Building the Kantorovich potential of three electrons on 7 sites of a simple cubic lattice

A finite lattice model has three electrons, at most one per site. The sites are A (0,1,0), B (0,0,1), C (0,1,1), D (1,1,1), E (1,1,2), F (1,2,2), G (1,1,3). The screened pair energy 100 exp(−r/5)/r is rounded to w = 82, 53, 41, 34, 29, 25, 17 at squared distances r² = 1, 2, 3, 4, 5, 6, 10. The mean occupations are ρ = A 0.2, B 0.4, C 0.6, D 0.6, E 0.6, F 0.4, G 0.2. A plan is a mixture of configurations (lists of occupied sites) with these means, and V is the least mean repulsion of any plan. No quantum state with these occupations has less.

The pair energies are
   B  C  D  E  F  G
A 53 82 53 29 25 17
B    82 53 41 25 25
C       82 53 41 29
D          82 53 34
E             82 82
F                53

Given any potential u on the sites, call a configuration's repulsion minus its sum of u its net energy. If c is the lowest of the 35 net energies, averaging gives V ≥ c + Σ u_i ρ_i. Start from u = 0. The lowest configurations are ABG, AFG, so V ≥ c = 53 + 17 + 25 = 95.

If every lowest configuration has at most k electrons in a set S, but ρ(S) > k, raising u on S by δ gains δ(ρ(S) − k), until a fuller configuration ties. Each step scans many sets for an S with a large gain. It lists the configurations that are lowest, then one that ties with them soonest and its present net energy. A site written twice counts double, and is raised by 2δ.
1. S = CE has ρ = 1.2 but gets none from ABG, AFG. ABE has 1 there, at 123, so δ = 28. Now u = (0, 0, 28, 0, 28, 0, 0), c = 95, V ≥ 128.6.
2. S = BCDEF has ρ = 2.6 but gets at most 2 from ABE, ABG, AFG, CFG. BCE has 3 there, at 176 − 28 − 28 = 120, so δ = 25. Now u = (0, 25, 53, 25, 53, 25, 0), c = 45, V ≥ 143.6.
3. S = D has ρ = 0.6 but gets none from ABE, BCE, BCF, BEF, CEF, CFG. BDF has 1 there, at 131 − 25 − 25 − 25 = 56, so δ = 11. Now u = (0, 25, 53, 36, 53, 25, 0), c = 45, V ≥ 150.2.
4. S = ACD has ρ = 1.4 but gets at most 1 from ABE, BCE, BCF, BDF, BEF, CEF, CFG. CDG has 2 there, at 145 − 53 − 36 = 56, so δ = 11. Now u = (11, 25, 64, 47, 53, 25, 0), c = 34, V ≥ 154.6.
5. S = DE has ρ = 1.2 but gets at most 1 from ABE, BCE, BCF, BDF, CDG, CEF, CFG. BDE has 2 there, at 176 − 25 − 47 − 53 = 51, so δ = 17. Now u = (11, 25, 64, 64, 70, 25, 0), c = 17, V ≥ 158.
6. S = AABCCDDEF has ρ = 4.2 but gets 4 from ABE, BCE, BDE, BDF, CDG, CEF. ACE has 5 there, at 164 − 11 − 64 − 70 = 19, so δ = 2. Now u = (15, 27, 68, 68, 72, 27, 0), c = 9, V ≥ 158.4.

The lowest configurations can now be mixed into ρ, and such a plan attains the bound:
probability | configuration | repulsion | sum of u
0.2 | ABE | 53 + 29 + 41 = 123 | 114
0.2 | BDF | 53 + 25 + 53 = 131 | 122
0.2 | CDE | 82 + 53 + 82 = 217 | 208
0.2 | CDG | 82 + 29 + 34 = 145 | 136
0.2 | CEF | 53 + 41 + 82 = 176 | 167
Hence V = 0.2·123 + 0.2·131 + 0.2·217 + 0.2·145 + 0.2·176 = 158.4, which is 58.44 below the mean field, Σ_{i<j} w_ij ρ_i ρ_j = 216.84. Relative to that 58.44, the gap was 108% initially, 51% after step 1, 14% after step 3 and 0.68% after step 5.

A state with this density exceeds V by its mean net energy above c. The next configurations are CDF (4 above), BDG (8 above), ADF (12 above), ADG (12 above), AEF (13 above) and BEF (13 above). So any state with this density, quantum or classical, whose repulsion is at most 158.8 has at least 90% of its probability on the nine lowest ones.